Raising a lower bound a few pairs of Majorana operators at a time: 6 electrons in 4 orbitals of [O=CH···H···SH]⁻ with H1 1.80 Å from C and 1.37 Å from S

The reacting complex [O=CH···H···SH]⁻, with H1 1.80 Å from C and 1.37 Å from S, in a straight line. We keep 6 electrons in 4 localized RHF/6-31G orbitals, and freeze the other 28. Filled in the mean field: 1 = σ(H1–S), 2 = sp(S), 3 = p(S). Empty: 4 = σ*(C–H1–S).

Let a_p and b_p remove an up and a down electron from orbital p, and E_pq = a_p†a_q + b_p†b_q. Then H = Σ h_pq E_pq + ½ Σ (pq|rs) (E_pq E_rs − δ_qr E_ps) is defined by these rounded integrals, with h_pq = h_qp and (pq|rs) = (qp|rs) = (rs|pq). Any others are set to zero. That can drop small repulsion integrals, apart from their mean field, which we add to h. With that and the rounding, this H is only a model of the active space. Energies are in millihartree.
h11 = −2594, h22 = −2542, h33 = −2215, h44 = −1504, h12 = −224, h14 = −232, h24 = −72
(11|11) = 596, (11|22) = 378, (11|33) = 405, (11|44) = 508, (22|22) = 567, (22|33) = 438, (22|44) = 321, (33|33) = 452, (33|44) = 333, (44|44) = 542
(12|12) = 25, (13|13) = 36, (14|14) = 116, (23|23) = 73, (24|24) = 28, (34|34) = 13
(11|12) = 34, (11|14) = −16, (11|24) = 50, (22|12) = 3, (22|14) = 81, (22|24) = −21, (33|12) = 21, (33|14) = 63, (33|24) = 10, (44|12) = 11, (44|14) = −93, (44|24) = 43
(12|14) = 14, (12|24) = 22, (13|23) = 27, (13|34) = 19, (14|24) = −13, (23|34) = 13

Number the spin orbitals so that c_p = a_p and c_(p+4) = b_p. Take the Majorana operators x_j = c_j† + c_j and w_j = c_j† − c_j, the second without its usual factor of i, to keep everything real. They all anticommute, and x_j† = x_j, w_j† = −w_j, x_j² = 1 and w_j² = −1. The occupation of spin orbital j is (1 − x_j w_j)/2. Then H is the average of this sum and its image under the exchange of up and down, j ↔ j + 4:
−6078.25 + 1093.5 x1w1 + 180.5 x1w2 + 163 x1w4 − 180.5 w1x2 − 163 w1x4 + 1184.5 x2w2 + 14.5 x2w4 − 14.5 w2x4 + 874 x3w3 + 149.5 x4w4 + 176.5 x1w1x2w2 + 18 x1w1x2w4 − 18 x1w1w2x4 + 184.5 x1w1x3w3 + 196 x1w1x4w4 + 149 x1w1x5w5 + 17 x1w2x5w5 − 8 x1w4x5w5 − 17 w1x2x5w5 + 8 w1x4x5w5 + 189 x1w1x6w6 + 25 x1w1x6w8 − 25 x1w1w6x8 + 202.5 x1w1x7w7 + 254 x1w1x8w8 + 29.5 x1x2w2w4 − 3 x1w2x3w3 + 12 x1w2x4w4 + 6.25 x1w2x5w6 + 7 x1w4x5w6 − 12.5 x1w2w5x6 − 7 w1x4x5w6 + 1.5 x1w2x6w6 + 11 x1w2x6w8 − 11 x1w2w6x8 + 10.5 x1w2x7w7 + 5.5 x1w2x8w8 + 22 x1x3w3w4 + 9 x1w3x5w7 − 18 x1w3w5x7 + 13.5 x1w3x6w7 − 13.5 x1w3w6x7 + 9.5 x1w3x7w8 − 9.5 x1w3w7x8 + 29 x1w4x5w8 − 7 x1w4w5x6 − 58 x1w4w5x8 + 40.5 x1w4x6w6 − 6.5 x1w4x6w8 + 6.5 x1w4w6x8 + 31.5 x1w4x7w7 − 46.5 x1w4x8w8 − 29.5 w1x2w2x4 + 3 w1x2x3w3 − 12 w1x2x4w4 + 6.25 w1x2w5x6 + 7 w1x4w5x6 − 1.5 w1x2x6w6 − 11 w1x2x6w8 + 11 w1x2w6x8 − 10.5 w1x2x7w7 − 5.5 w1x2x8w8 − 22 w1x3w3x4 + 9 w1x3w5x7 − 13.5 w1x3x6w7 + 13.5 w1x3w6x7 − 9.5 w1x3x7w8 + 9.5 w1x3w7x8 + 29 w1x4w5x8 − 40.5 w1x4x6w6 + 6.5 w1x4x6w8 − 6.5 w1x4w6x8 − 31.5 w1x4x7w7 + 46.5 w1x4x8w8 + 182.5 x2w2x3w3 + 146.5 x2w2x4w4 + 141.75 x2w2x6w6 − 10.5 x2w4x6w6 + 10.5 w2x4x6w6 + 219 x2w2x7w7 + 160.5 x2w2x8w8 − 1.5 x2x3w3w4 + 18.25 x2w3x6w7 − 36.5 x2w3w6x7 + 6.5 x2w3x7w8 − 6.5 x2w3w7x8 + 7 x2w4x6w8 − 14 x2w4w6x8 + 5 x2w4x7w7 + 21.5 x2w4x8w8 + 1.5 w2x3w3x4 + 18.25 w2x3w6x7 − 6.5 w2x3x7w8 + 6.5 w2x3w7x8 + 7 w2x4w6x8 − 5 w2x4x7w7 − 21.5 w2x4x8w8 + 160 x3w3x4w4 + 113 x3w3x7w7 + 166.5 x3w3x8w8 + 3.25 x3w4x7w8 − 6.5 x3w4w7x8 + 3.25 w3x4w7x8 + 135.5 x4w4x8w8

E₀ is the lowest energy of this finite-basis H for N↑ = 3 up and N↓ = 3 down electrons. ⟨H⟩ is linear in the moments, the expectation values of products of Majorana operators. As H is real, we can take the state to be real. Then products that are minus their own adjoint have moment zero, and so do those that change N↑ by an odd number. We also average the state over the exchange, so that images have the same moment. Minimizing ⟨H⟩ over all values of the moments that meet a chosen set of necessary conditions is a semidefinite program, and gives a lower bound (the moment or sum-of-squares hierarchy, or bootstrap).

The conditions that we impose are:
- Box bounds: every moment is within ±1.
- The square O†O has ⟨O†O⟩ ≥ 0 for every real combination O of the operators in a chosen basis, so that their moment matrix ⟨A†B⟩ is positive semidefinite. The basis can hold 1 and any product of two Majorana operators. The matrix has two blocks: mixed, for those that change N↑ by one, and same-spin, for the others. A moment enters the program when it first appears in H or in a condition, so a larger basis can bring new unknowns. So we test a candidate on the known part of its matrix, leaving out the operators whose products with it are new moments.
- Sum rules: ⟨(2N↑ − 6)P⟩ = ⟨(2N↓ − 6)P⟩ = 0 for every operator P that the basis can hold, where 2N↑ = 4 − x1w1 − x2w2 − x3w3 − x4w4 and 2N↓ = 4 − x5w5 − x6w6 − x7w7 − x8w8.

This H is small enough to diagonalize, so we do that first. To make a trial state, we take the main kets of the exact lowest state, and optimize and round their amplitudes. This trial state, which we don't normalize, gives an upper bound. Its kets give the occupations of the spin orbitals, whose creators stand in that order.
ψ = 500|11101110⟩ − 37|01110111⟩ − 8|01111011⟩ − 8|10110111⟩ − 7|10111011⟩ − 4|11011101⟩ − 3|01111110⟩ − 3|11100111⟩ − 2|10111110⟩ − 2|11101011⟩
Its energy is U ≈ −8480.458, and its correlation energy, counted from its first ket, is 9.5. By the gap we mean U minus the lower bound, and by a gain or loss a rise or fall of the lower bound. We also use E₀ to judge our progress and decide when to stop.

We start with these operators in the basis:
Block same-spin: 1
The bound is then −10046.

At each step we look for single operators or small groups that would rule out the current minimizer, and shortlist them, mainly by cheap estimates that use ψ. We try each candidate by solving again, and keep the one that raises the bound most per operator. Those that we show or work through are picked afterwards: the winner, and a sample that favours large gains and violations. Choices are made before rounding, and ties or very near ties are broken arbitrarily. Gains, losses and computed bounds follow from the rounded gaps, so a very small gain or loss shows as zero. Moments, matrix entries, weights and other diagnostics are each rounded from unrounded values, so they can disagree in the last digits, or show as zero when small. Numbers are computed in floating point unless they are called proved. Proved bounds are rounded outwards, and the windows between them come from the printed numbers, as do percentages. By the minimizer we mean the optimal moments, taken near their analytic centre if they aren't unique.

The dual solution is a certificate: it writes ⟨H⟩ as the bound plus nonnegative terms, such as weighted squares. A term's slack is its value in ψ, so the slacks add up to the gap and show where the bound, or ψ, falls short. In a tight certificate, an operator's square can therefore have a large weight only if the operator nearly annihilates ψ. A certificate's split into squares isn't unique, so squares that we quote in different places can come from different splits.

Step 1. The gap is 1566. We try 12 candidates, and show 10.
(a) The minimizer has ⟨x4w4x8w8⟩ = −1 (1.00 in ψ) and ⟨x4w4⟩ = 1. For O = x4w4 + x8w8 − 1,
⟨O†O⟩ = 3 + 2⟨x4w4x8w8⟩ − 4⟨x4w4⟩ = 3.00 − 2.00 − 4.00 = −3.00, against 1.0 in ψ.
Adding x4w4 and x8w8 would constrain ⟨x4w4x8w8⟩, whose box-bound term has slack 203. They gain 233, though neither helps alone.
(b) For O = x4w8 + w4x8 − w4w8,
⟨O†O⟩ = 3 + 2⟨x4w4x8w8⟩ − 4⟨x4w4⟩ = 3.00 − 2.00 − 4.00 = −3.00, against 1.0 in ψ.
Adding x4w8, w4x8 and w4w8 would constrain ⟨x4w4x8w8⟩, whose box-bound term has slack 203. They gain 233.
Gains from other candidates: x1w2, x4w4 and w5x6 → 186; x1w2, x4w4 and w5x8 → 328; w1x2, x4w4 and x5w6 → 186; w1x2, x4w4 and x5w8 → 328; w1x2, x4w4 and w5x8 → 328; w1x4, x5w6 and x8w8 → 328; w1x4, w5x6 and x8w8 → 328; x4x8, x4w8 and w4x8 → 233.
We keep x4w4 and x8w8. To see why x4w4 and the constant go together, note that x4w4|11101110⟩ = |11101110⟩. So this ket of ψ is annihilated by x4w4 − 1. Its square averages to 0.025 in ψ, against 1.0 for x4w4 alone. The new certificate has x4w4 in the square of x4w4 + x8w8 − 1.99, with weight 58.

Step 2. The gap is 1333. We try 28 candidates, and show 12.
(a) The minimizer has ⟨x1w2⟩ = −1 (0.00 in ψ; coefficient 180.5 in ⟨H⟩, counting every term with this moment), ⟨x1w2x4w4⟩ = 1 (0.00 in ψ; coefficient 12 in ⟨H⟩) and ⟨x4w4⟩ = 0.99. For O = x1w2 − x4w4 + 1,
⟨O†O⟩ = 3 − 2⟨x1w2x4w4⟩ + 2⟨x1w2⟩ − 2⟨x4w4⟩ = 3.00 − 2.00 − 2.00 − 1.98 = −2.98, against 1.0 in ψ.
Adding x1w2 would constrain ⟨x1w2⟩, ⟨x1w2x4w4⟩ and ⟨x1w2x8w8⟩, whose box-bound terms have slack 47 + 40 + 9 = 96. It gains 150.
(b) The minimizer has ⟨x1w2x3w3⟩ = 1 (0.00 in ψ; coefficient −3 in ⟨H⟩), ⟨w1x2x3w3⟩ = −1 (0.00 in ψ; coefficient 3 in ⟨H⟩), ⟨x1w1x2w2⟩ = 1, ⟨w1x2x4w4⟩ = −1 and ⟨x3w3x4w4⟩ = −1. For O = x1w2 − w1x2 − x3w3 − x4w4,
⟨O†O⟩ = 4 − 2⟨x1w1x2w2⟩ − 2⟨x1w2x3w3⟩ − 2⟨x1w2x4w4⟩ + 2⟨w1x2x3w3⟩ + 2⟨w1x2x4w4⟩ + 2⟨x3w3x4w4⟩ = 4.00 (diagonal) − 12.00 (cross terms) = −8.00, against 0.03 in ψ.
Adding x1w2, w1x2 and x3w3 would constrain ⟨x1w2x3w3⟩, ⟨w1x2x3w3⟩, ⟨x1w2⟩, ⟨w1x2⟩ and 4 more, whose box-bound terms have slack 55 + 55 + 47 + 47 + 98 = 302. They gain 311, and separately they gain 150, 150 and 0.
Gains from other candidates: x1w4 → 144; w1x2 → 150; x5w6, w5x6 and x7w7 → 311; x5x8 → 65; x5w8 → 144; w5x6 → 150; w5w8 → 65; x6w8 → 16; w6x8 → 16; w1x8, x4x8 and x4w8 → 118.
We keep x1w2.

Step 3. The gap is 1183. We try 30 candidates, and show 12.
Terms with most slack, taking at most one from each block: 95(1 − ⟨x1w2x3w3⟩) has 94; 81(1 − ⟨x1w4x8w8⟩) has 80; 81(1 + ⟨w1x4x8w8⟩) has 80.
(a) The minimizer has ⟨x1w1w2x4⟩ = 1 (−0.01 in ψ; coefficient −18 in ⟨H⟩), ⟨w1x4x8w8⟩ = −1 (−0.01 in ψ; coefficient 46.5 in ⟨H⟩) and ⟨x1w2x8w8⟩ = −0.97 (0.00 in ψ; coefficient 5.5 in ⟨H⟩). For O = x1w2 + w1x4 + x8w8,
⟨O†O⟩ = 3 − 2⟨x1w1w2x4⟩ + 2⟨x1w2x8w8⟩ + 2⟨w1x4x8w8⟩ = 3.00 − 2.00 − 1.94 − 2.00 = −2.94, against 3.0 in ψ.
Adding w1x4 would constrain ⟨w1x4x8w8⟩, ⟨x1w1w2x4⟩ and ⟨w1x4⟩, whose box-bound terms have slack 80 + 18 + 13 = 111. It gains 149.
(b) The minimizer has ⟨x1w4⟩ = −1 (0.01 in ψ; coefficient 163 in ⟨H⟩), ⟨x1w4x8w8⟩ = 1 (0.01 in ψ; coefficient −46.5 in ⟨H⟩) and ⟨x4w4⟩ = 0.75. For O = x5w8 − 0.9 x4w4 + 0.9,
⟨O†O⟩ = 2.62 − 1.8⟨x1w4x8w8⟩ + 1.8⟨x1w4⟩ − 1.62⟨x4w4⟩ = 2.62 − 1.80 − 1.80 − 1.22 = −2.20, against 1.0 in ψ.
Adding x5w8 would constrain ⟨x1w4x8w8⟩, ⟨x1w4⟩ and ⟨x1w4x5w6⟩, whose box-bound terms have slack 80 + 13 + 7 = 100. It gains 147.
Gains from other candidates: x1x2 → 53; x1w4 → 136; x1w4, w5x8 and x7w7 → 256; w1x2 → 63; x2w4 → 39; x3w3 → 72; w5x6 → 24; w5x8 → 147; x7w7 → 23; w1w8, x4x8 and x4w8 → 95.
We keep w1x4.

Step 4. The gap is 1034. We try 30 candidates, and show 9.
(a) The minimizer has ⟨x1w1w2x4⟩ = 0.57 (−0.01 in ψ; coefficient −18 in ⟨H⟩), ⟨w1x4x8w8⟩ = −0.35 (−0.01 in ψ; coefficient 46.5 in ⟨H⟩), ⟨x1w2x8w8⟩ = −0.50 (0.00 in ψ; coefficient 5.5 in ⟨H⟩), ⟨x1w1⟩ = −1 and ⟨w2x4⟩ = 0. For O = w1x4 + 0.8 x1x4 + 0.6 x1w2 + 0.5 x8w8,
⟨O†O⟩ = 2.25 + 1.6⟨x1w1⟩ − 1.2⟨x1w1w2x4⟩ + ⟨w1x4x8w8⟩ − 0.96⟨w2x4⟩ + 0.6⟨x1w2x8w8⟩ = 2.25 − 1.60 − 0.68 − 0.35 + 0.00 − 0.30 = −0.68, against 0.66 in ψ.
Adding x1x4 gains 25.
(b) The minimizer has ⟨x1w4x5w5⟩ = 1 (−0.01 in ψ; coefficient −8 in ⟨H⟩), ⟨x1w4x8w8⟩ = 1 (0.01 in ψ; coefficient −46.5 in ⟨H⟩) and ⟨x1w1x4w4⟩ = −1. For O = x1w1 + x4w4 − x5w8,
⟨O†O⟩ = 3 + 2⟨x1w1x4w4⟩ − 2⟨x1w4x5w5⟩ − 2⟨x1w4x8w8⟩ = 3.00 − 2.00 − 2.00 − 2.00 = −3.00, against 1.0 in ψ.
Adding x1w1 and x5w8 would constrain ⟨x1w4x8w8⟩, ⟨x1w4w5x8⟩, ⟨x1w4x5w5⟩ and ⟨x1w4x5w6⟩, whose box-bound terms have slack 77 + 49 + 40 + 7 = 173. They gain 205, and separately they gain 44 and 90.
Gains from other candidates: w1x2 → 71; w1x2 and x3w3 → 183; x5w5 → 61; x5w6 → 21; x5w8 → 90; w5x6 → 35; x1x8, w1x5 and w1w5 → 35.
We keep x1w1 and x5w8. Note that x1w1|11101110⟩ = −|11101110⟩. So this ket of ψ is annihilated by x1w1 + 1. Its square averages to 0.023 in ψ, against 1.0 for x1w1 alone. The new certificate has x1w1 in the square of x1w1 + 0.42 x1w2 + 0.27 x4w4 + 0.74 + …, with weight 304.

Step 5. The gap is 829. We try 29 candidates, and show 10.
(a) The minimizer has ⟨x1w1w6x8⟩ = 1 (−0.01 in ψ; coefficient −25 in ⟨H⟩), ⟨w2x4x8w8⟩ = 1 (0.01 in ψ; coefficient −21.5 in ⟨H⟩) and ⟨x1w1x4w4⟩ = −1. For O = x1w1 + x4w4 − w6x8,
⟨O†O⟩ = 3 + 2⟨x1w1x4w4⟩ − 2⟨x1w1w6x8⟩ − 2⟨w2x4x8w8⟩ = 3.00 − 2.00 − 2.00 − 2.00 = −3.00, against 1.0 in ψ.
Adding w6x8 would constrain ⟨x1w1w6x8⟩, ⟨w2x4x8w8⟩, ⟨x1w2w6x8⟩ and ⟨w1x4w6x8⟩, whose box-bound terms have slack 18 + 14 + 11 + 6 = 49. It gains 49.
(b) The minimizer has ⟨w1x2x8w8⟩ = −1 (0.00 in ψ; coefficient −5.5 in ⟨H⟩), ⟨w1x2⟩ = 0.5 (0.00 in ψ; coefficient −180.5 in ⟨H⟩) and ⟨x4w4⟩ = 0.86. For O = x8w8 + 0.9 w1x2 − 0.8,
⟨O†O⟩ = 2.45 + 1.8⟨w1x2x8w8⟩ − 1.6⟨x4w4⟩ − 1.44⟨w1x2⟩ = 2.45 − 1.80 − 1.38 − 0.72 = −1.45, against 0.86 in ψ.
Adding w1x2 would constrain ⟨x1w4w5x6⟩ and ⟨w1x2x8w8⟩, whose box-bound terms have slack 7 + 5 = 12. It gains 107.
Gains from other candidates: x1x2 → 82; w1w2 → 22; w5x6 → 38; w5w8 → 24; x6w6 → 49; x6w8 → 49; x7w7 → 23; x1w5, x1x8 and w1w5 → 20.
We keep w1x2. Note that w1x2|11101110⟩ = x1w2|11101110⟩. So this ket of ψ is annihilated by w1x2 − x1w2. Its square averages to 0.025 in ψ, against 1.0 for w1x2 alone. The new certificate has w1x2 in the square of x1w1 − 0.43 w1x2 + 0.43 x1w2 + 0.95 + …, with weight 203, and its cross terms with w1x2 supply −166 of the coefficient −180.5 of ⟨w1x2⟩ in ⟨H⟩.

Step 6. The gap is 722. We try 28 candidates, and show 7.
(a) The minimizer has ⟨x1w1x2w4⟩ = −1 (0.01 in ψ; coefficient 18 in ⟨H⟩), ⟨x1w2x6w8⟩ = −1 (0.00 in ψ; coefficient 11 in ⟨H⟩), ⟨w1x2x6w8⟩ = 1 (0.00 in ψ; coefficient −11 in ⟨H⟩), ⟨x1w1x2w2⟩ = 0.94, ⟨x1w2x5w5⟩ = −1 and ⟨w1x2x5w5⟩ = 1. For O = x1w2 − w1x2 + x5w5 + x6w8,
⟨O†O⟩ = 4 − 2⟨x1w1x2w2⟩ + 2⟨x1w2x5w5⟩ + 2⟨x1w2x6w8⟩ − 2⟨w1x2x5w5⟩ − 2⟨w1x2x6w8⟩ + 2⟨x1w1x2w4⟩ = 4.00 (diagonal) − 11.88 (cross terms) = −7.88, against 2.0 in ψ.
Adding x5w5 and x6w8 would constrain ⟨w1x4x5w5⟩, ⟨x1w1x6w8⟩, ⟨x1w1x2w4⟩, ⟨x2w4x8w8⟩ and 5 more, whose box-bound terms have slack 40 + 18 + 17 + 14 + 41 = 130. They gain 145, and separately they gain 62 and 62.
(b) The minimizer has ⟨x1w1w6x8⟩ = 1 (−0.01 in ψ; coefficient −25 in ⟨H⟩), ⟨w2x4x8w8⟩ = 1 (0.01 in ψ; coefficient −21.5 in ⟨H⟩) and ⟨x1w1x4w4⟩ = −1. For O = x1w1 + x4w4 − w6x8,
⟨O†O⟩ = 3 + 2⟨x1w1x4w4⟩ − 2⟨x1w1w6x8⟩ − 2⟨w2x4x8w8⟩ = 3.00 − 2.00 − 2.00 − 2.00 = −3.00, against 1.0 in ψ.
Adding w6x8 would constrain ⟨x1w1w6x8⟩, ⟨w2x4x8w8⟩, ⟨x1w2w6x8⟩, ⟨w1x2w6x8⟩ and ⟨w1x4w6x8⟩, whose box-bound terms have slack 18 + 14 + 11 + 11 + 6 = 60. It gains 61.
Gains from other candidates: w1w4 → 39; x5w5 → 62; x5x8 → 31; x6w8 → 62; w1w5, x4x5 and x4w5 → 28.
We keep x5w5 and x6w8. Note that x5w5|11101110⟩ = −x4w4|11101110⟩. So this ket of ψ is annihilated by x5w5 + x4w4. Its square averages to 0.002 in ψ, against 1.0 for x5w5 alone. The new certificate has x5w5 in the square of x5w5 + 0.67 x4w4 + 0.52 x1w1 + 0.53 + …, with weight 95.

Step 7. The gap is 577. We try 28 candidates, and show 8.
(a) The minimizer has ⟨x1w1w6x8⟩ = 1 (−0.01 in ψ; coefficient −25 in ⟨H⟩), ⟨w2x4x8w8⟩ = 1 (0.01 in ψ; coefficient −21.5 in ⟨H⟩) and ⟨x1w1x4w4⟩ = −1.00. For O = w2x4 − x5w5 − x8w8,
⟨O†O⟩ = 3 − 2⟨x1w1w6x8⟩ − 2⟨w2x4x8w8⟩ + 2⟨x1w1x4w4⟩ = 3.00 − 2.00 − 2.00 − 2.00 = −3.00, against 1.0 in ψ.
Adding w2x4 would constrain ⟨x1w1w6x8⟩, ⟨w2x4x8w8⟩, ⟨x2w4w6x8⟩, ⟨w1x2w2x4⟩ and ⟨x1w4w6x8⟩, whose box-bound terms have slack 20 + 16 + 14 + 7 + 6 = 63. It gains 51.
(b) The minimizer has ⟨w1x4w5x6⟩ = −1 (0.00 in ψ; coefficient 7 in ⟨H⟩), ⟨w1x4w6x8⟩ = 1 (0.03 in ψ; coefficient −6.5 in ⟨H⟩), ⟨w1x2w2x4⟩ = 1 (0.01 in ψ; coefficient −29.5 in ⟨H⟩) and ⟨w1x4x6w6⟩ = 1. For O = w5x8 + 0.9 w1x2 − 0.9 w2x4 − 0.5 x2w2,
⟨O†O⟩ = 2.87 + 1.8⟨w1x4w5x6⟩ − 1.8⟨w1x4w6x8⟩ − ⟨w1x4x6w6⟩ − 1.62⟨w1x2w2x4⟩ = 2.87 − 1.80 − 1.80 − 1.00 − 1.62 = −3.35, against 2.8 in ψ.
Adding x2w2, w2x4 and w5x8 would constrain ⟨w1x4w5x8⟩, ⟨x1w1w6x8⟩, ⟨w2x4x8w8⟩, ⟨x2w4x6w6⟩ and 8 more, whose box-bound terms have slack 25 + 20 + 16 + 15 + 65 = 141. They gain 104, and separately they gain 31, 51 and 13.
Gains from other candidates: x2w2 → 31; x2w4 → 14; w5x6 → 18; x6w6 → 34; w6x8 → 62; x1x8, w1x6 and w1w6 → 17.
We keep w6x8. Note that w6x8|11101110⟩ = −x6w8|11101110⟩. So this ket of ψ is annihilated by w6x8 + x6w8. Its square averages to 0.023 in ψ, against 1.0 for w6x8 alone. The new certificate has w6x8 in the square of x1w1 + 0.83 x4w4 − 0.78 w6x8 − 0.58 x6w8 + …, with weight 13, and its cross terms with w6x8 supply −20 of the coefficient −25 of ⟨x1w1w6x8⟩ in ⟨H⟩.

Step 8. The gap is 515. We try 28 candidates, and show 11.
(a) The minimizer has ⟨w1x2w2x4⟩ = 1 (0.01 in ψ; coefficient −29.5 in ⟨H⟩), ⟨x1w4x6w6⟩ = −1 (−0.01 in ψ; coefficient 40.5 in ⟨H⟩) and ⟨x1w4w5x8⟩ = 0.98 (0.15 in ψ; coefficient −58 in ⟨H⟩). For O = w1x4 − x2w2 − x5w8,
⟨O†O⟩ = 3 − 2⟨w1x2w2x4⟩ − 2⟨x1w4w5x8⟩ + 2⟨x1w4x6w6⟩ = 3.00 − 2.00 − 1.96 − 2.00 = −2.96, against 2.7 in ψ.
Adding x2w2 would constrain ⟨x2w4x6w6⟩, ⟨w2x4x6w6⟩, ⟨x1w4x6w6⟩ and ⟨w1x2w2x4⟩, whose box-bound terms have slack 15 + 15 + 9 + 7 = 46. It gains 44.
(b) The minimizer has ⟨x1w2x7w7⟩ = −1 (0.00 in ψ; coefficient 10.5 in ⟨H⟩), ⟨w1x2x7w7⟩ = 1 (0.00 in ψ; coefficient −10.5 in ⟨H⟩) and ⟨x1w1x2w2⟩ = 0.99. For O = x1w2 − w1x2 + x7w7,
⟨O†O⟩ = 3 − 2⟨x1w1x2w2⟩ + 2⟨x1w2x7w7⟩ − 2⟨w1x2x7w7⟩ = 3.00 − 1.98 − 2.00 − 2.00 = −2.98, against 1.0 in ψ.
Adding x7w7 would constrain ⟨w1x2x7w7⟩, ⟨x1w2x7w7⟩ and ⟨x3w3x4w4⟩, whose box-bound terms have slack 9 + 8 + 2 = 19. It gains 34.
Gains from other candidates: x1x2 → 1; x1x4 → 43; x1w4 → 12; w1w4 → 36; w5x6 → 25; w5x8 → 14; x6w6 → 34; x6w6 and x7w7 → 34; x1w5, x2x6 and w2x6 → 11.
We keep x2w2.

In tables, O combines the new operators, and perhaps some already in the basis, so that its square has a negative average at the minimizer.

Step 9. The gap is 471. We try 25 candidates, and show 9.
Terms with most slack: the square of x4w4 + 0.92 x8w8 + 0.75 w1x4 − 0.83 + … with weight 54 has 54; 37(1 − ⟨x2w3w6x7⟩) has 37; 29(1 + ⟨x1w4x5w8⟩) has 25.
The off-diagonal moments that lower the minimizer's energy most, relative to ψ, are ⟨x1w4w5x8⟩ = 0.97 (0.15 in ψ; coefficient −58 in ⟨H⟩), ⟨w1x4x6w6⟩ = 1 (0.01 in ψ; coefficient −40.5 in ⟨H⟩), ⟨x2w3w6x7⟩ = 1 (0.00 in ψ; coefficient −36.5 in ⟨H⟩) and ⟨x1x2w2w4⟩ = −1 (−0.01 in ψ; coefficient 29.5 in ⟨H⟩).
add | O | ⟨O†O⟩ | in ψ | gain
x1x4 | w1x4 + 0.7 x1x4 − 0.7 x5w8 | −0.77 | 0.39 | 50
x1w4, x3w3, w5x8 | x1w4 + x2w2 − w5x8 − 0.9 x3w3 | −7.0 | 1.7 | 44
w1w4 | w1x4 − 0.7 w1w4 − 0.7 x5w8 | −0.76 | 0.39 | 44
x5w6, w5x6 | x1w2 − w1x2 + x5w6 − w5x6 | −7.9 | 0.07 | 64
w5x6 | x1w2 − w1x2 − w5x6 | −3.0 | 1.0 | 28
x6w6 | x1w2 − w1x2 − x6w6 | −3.0 | 1.0 | 34
x7w7 | x1w2 − w1x2 + x7w7 | −2.9 | 1.0 | 34
x1w5, x2x6, w2x6 | w2x6 + 0.7 x1w5 + 0.7 x2x6 | −0.81 | 0.58 | 11
w1x5, x2x6, x2w6 | x2w6 + 0.7 w1x5 + 0.7 x2x6 | −0.81 | 0.58 | 11
We keep x1x4. The new certificate has x1x4 in the square of x1x4 + w1x4 + 0.55 x4w4 + 0.51 x1w1 + …, with weight 168.

Step 10. The gap is 421. We try 25 candidates, and show 7.
add | O | ⟨O†O⟩ | in ψ | gain
w5x8 | x1w2 − w1x2 − w5x8 | −2.9 | 1.0 | 52
x1w4 | x1w4 + 0.6 x2w2 + 0.6 x5w8 − 0.6 x6w8 | −1.7 | 1.8 | 52
w2x4, w2w4 | w2x4 − 0.6 w2w4 + 0.6 x5w8 − 0.6 x6w8 | −1.5 | 0.82 | 30
x5x8 | x5w8 − 0.9 x1w1 − 0.9 x4w4 − 0.9 x5x8 | −0.28 | 0.034 | 7
x6w6 | x1w2 − w1x2 − x6w6 | −2.9 | 1.0 | 35
x7w7 | x1w2 − w1x2 + x7w7 | −2.9 | 1.0 | 35
x1w5, w1w5, w2x6 | x1w5 + 0.7 w1w5 + 0.7 w2x6 | −0.81 | 0.60 | 11
We keep w5x8.

Steps 11 to 13, showing only what we keep:
step | gap | add | O | ⟨O†O⟩ | in ψ | gain
11 | 369 | x1w4 | x1w4 + 0.6 x2w2 + 0.6 x5w8 − 0.6 x6w8 | −1.7 | 1.8 | 45
12 | 324 | x5w6, w5x6 | x1w2 − w1x2 + x5w6 − w5x6 | −7.8 | 0.07 | 45
13 | 279.3 | x2x4, w2x4 | w2x4 + 0.7 x2x4 − 0.7 x6w8 | −0.80 | 0.54 | 29.4

Step 14. The gap is 249.9. We try 18 candidates, and show 5.
Terms with most slack: 37(1 − ⟨x2w3w6x7⟩) has 37; 18(1 + ⟨x2w3x6w7⟩) has 18.
Off the diagonal, the energy is lowered most by ⟨x2w3w6x7⟩ = 1 (0.00 in ψ; coefficient −36.5 in ⟨H⟩), ⟨x2w3x6w7⟩ = −1 (0.00 in ψ; coefficient 18.25 in ⟨H⟩) and ⟨w2x3w6x7⟩ = −1 (0.00 in ψ; coefficient 18.25 in ⟨H⟩).
Gains from some candidates: x2w3, w2x3 and x6w7 → 36.3; w5w6 → 0.0; w6w8 → 0.7; x2w6, x3x7 and w3x7 → 33.3; x2w6, w3x7 and w3w7 → 33.3.
A larger group can help where its members can't. So when progress is slow, we may also add many of a block's operators at once, and repeatedly drop those that the certificate needs least. Of the groups along the way that are small enough for one step (never over 14) and keep over 15% of the gain that the pruning starts with, we take the one that gains most per operator. Blocks that lack fewer than four operators are left out. A dash means that the operators added gain too little to be worth pruning, or that pruning left no such group. In block mixed the pruning starts from only 40 of the missing operators.
block | missing operators | gain from all | group left by pruning | its gain | per operator
same-spin | 38 | 247.6 | x1w3, w1x3, x2w3, w2x3, x5w7, w6x7, w7x8 | 125.1 | 17.9
mixed | 64 | 249.9 | w1x5, w2x6, w2w6, x3x7, x3w7 | 70.7 | 14.1
We keep x1w3, w1x3, x2w3, w2x3, x5w7, w6x7 and w7x8.

Steps 15 to 22, showing only what we keep:
step | gap | add | O | ⟨O†O⟩ | in ψ | gain
15 | 124.8 | x6w7 | x2w3 − w2x3 + x6w7 | −3.0 | 1.0 | 50.0
16 | 74.8 | x7w8 | x2w3 − w2x3 + x7w8 | −3.0 | 1.0 | 30.2
17 | 44.6 | w5x7 | x1w3 − w1x3 − w5x7 | −2.9 | 1.0 | 18.2
18 | 26.42 | x2w4 | x2w4 − 0.7 x2x4 + 0.7 x6w8 | −0.78 | 0.56 | 6.72
19 | 19.70 | x3x4, w3x4 | w3x4 + 0.7 x3x4 − 0.7 x7w8 | −0.82 | 0.56 | 12.36
20 | 7.34 | x3w4 | x3w4 − 0.7 x3x4 + 0.7 x7w8 | −0.78 | 0.58 | 3.09
21 | 4.25 | x6w6 | x6w6 + 0.8 x2x4 + 0.8 w2x4 − 0.5 x1w1 + 0.5 x8w8 | −0.058 | 0.024 | 0.94
22 | 3.31 | w2w4 | x2w4 + w2w4 + 0.7 x6w8 + 0.6 w6x8 | −0.032 | 0.016 | 0.27

Step 23. The gap is 3.04. We try 18 candidates, and show 7.
Terms with most slack: the square of x1x4 + 0.73 w1x4 + 0.41 x4w4 − 0.69 + … with weight 122 has 1.5.
Off the diagonal, the energy is lowered most by ⟨x1w4w5x8⟩ = 0.179 (0.147 in ψ; coefficient −58 in ⟨H⟩), ⟨x1w4x5w8⟩ = −0.18 (−0.15 in ψ; coefficient 29 in ⟨H⟩), ⟨w1x4w5x8⟩ = −0.179 (−0.147 in ψ; coefficient 29 in ⟨H⟩) and ⟨x1w2⟩ = −0.0061 (−0.0028 in ψ; coefficient 180.5 in ⟨H⟩).
Gains from some candidates: x1x2 → 0.01; w1w2 → 0.01; w3w4 → 0.13; x5x6 → 0.01; x5x7 → 0.00; w7w8 → 0.13; x3x7, x3w7 and w4w8 → 0.03.
We again add many operators at once and prune them. In block mixed the pruning starts from only 40 of the missing operators.
block | missing operators | gain from all | group left by pruning | its gain | per operator
same-spin | 22 | 0.71 | w1w2, x5x6 | 0.31 | 0.16
mixed | 64 | 3.03 | x1x8, x1w8, w1x8, w1w8 | 0.51 | 0.13
We keep w1w2 and x5x6.

Step 24, showing only what we keep:
step | gap | add | O | ⟨O†O⟩ | in ψ | gain
24 | 2.734 | w5w8 | x5w8 + w5w8 + 0.57 x1w4 + 0.4 w1x4 − 0.04 x2w4 | −0.0041 | 0.0013 | 0.139

Step 25. The gap is 2.595. We try 19 candidates, and show 4.
Gains from some candidates: x2x3 → 0.001; w3w4 → 0.122; w7w8 → 0.119; x3x7, x3w7 and w4w8 → 0.027.
We again add many operators at once and prune them. In block mixed the pruning starts from only 40 of the missing operators.
block | missing operators | gain from all | group left by pruning | its gain | per operator
same-spin | 19 | 0.269 | – | – | –
mixed | 64 | 2.590 | x1x5, x1w5, w1x5, w1w5 | 0.518 | 0.130
We keep x1x5, x1w5, w1x5 and w1w5.

Steps 26 and 27, showing only what we keep:
step | gap | add | O | ⟨O†O⟩ | in ψ | gain
26 | 2.077 | x4w8 | x1x5 + x1w5 + w1x5 + w1w5 + 0.3 x4w8 | −0.11 | 0.001 | 1.048
27 | 1.029 | w3w4 | x3w4 + w3w4 + 0.6 x7w8 + 0.6 w7x8 | −0.021 | 0.0092 | 0.210

With 43 operators added, the bound is −8481.277 and the gap is 0.819. We stop here to keep the program small.

Gains from completing one block: same-spin → 0.134; mixed → 0.814.
Putting every allowed operator into the basis would leave a gap of 0.005.

A cheaper search takes the candidate with the highest score per operator at each step, without trying the others. Let −v be the lowest eigenvalue that the candidate's block would have at the minimizer, and s the average in ψ of that eigenvector's square. From the same start, each score picks up to 13 operators, and stops sooner if it finds no candidate that fits. These are its picks, and the gap after each:
By the violation v: x1w2, w1x2 and x5w6 → 1308; w5x8 → 1278; x4w4 → 1148; x6w6 → 1045; x8w8 → 890; x2w4 → 843; x1w1 → 710; x5w8 → 590; w6x8 → 528; w5x6 → 488; w1x4 → 432.
By the relative violation v/(v + s): w1x4 and x6w6 → 1548; x1w4 → 1530; x4w4 → 1348; x1x4 → 1332; x2w2 → 1319; x7w7 → 1124; x5w5 → 983; x1w2 → 737; w1w2 → 657; w1x2 → 602; x5w8 → 509; w5x8 → 472.
By their product v²/(v + s): x1w2, x4w4 and x5w6 → 1381; w1x2 and w5x6 → 1273; x5w5 → 1217; x6w6 → 1130; x1w4 → 982; w1x4 → 919; x7w7 → 607; x2w4 → 532; w2x4 → 470; x6w8 → 437.
The search above left 369 after 13 operators.

The sum-of-squares certificate for the conditions that we chose, rounded to rational numbers and verified in exact arithmetic, proves E₀ ≥ −8481.277. These are some of its main squares:
weight | operator | slack
149 | x2w4 + w2w4 + 0.28 w2x4 + 0.28 x2x4 + … | 0.10
135 | w2x4 + x2x4 − 0.19 x5w5 − 0.13 x4w4 + … | 0.18
126 | x5w5 + 0.57 x8w8 − 0.51 w5w8 − 0.48 x5w8 + … | 0.10
106 | w3x4 + x3x4 + 0.28 w3w4 + 0.28 x3w4 + … | 0.06
90 | x3w4 + w3w4 + 0.09 x2w3 − 0.09 w2x3 + … | 0.09
67 | x1w5 + 0.98 w1x5 + 0.98 x1x5 + 0.98 w1w5 + … | 0.01

With the trial state, we have proved −8481.277 ≤ E₀ ≤ −8480.457, a window of 0.820, or 8.6% of ψ's correlation energy. Our earlier diagonalization gave E₀ ≈ −8480.463, so the lower bound is off by 0.814 and the upper by 0.006.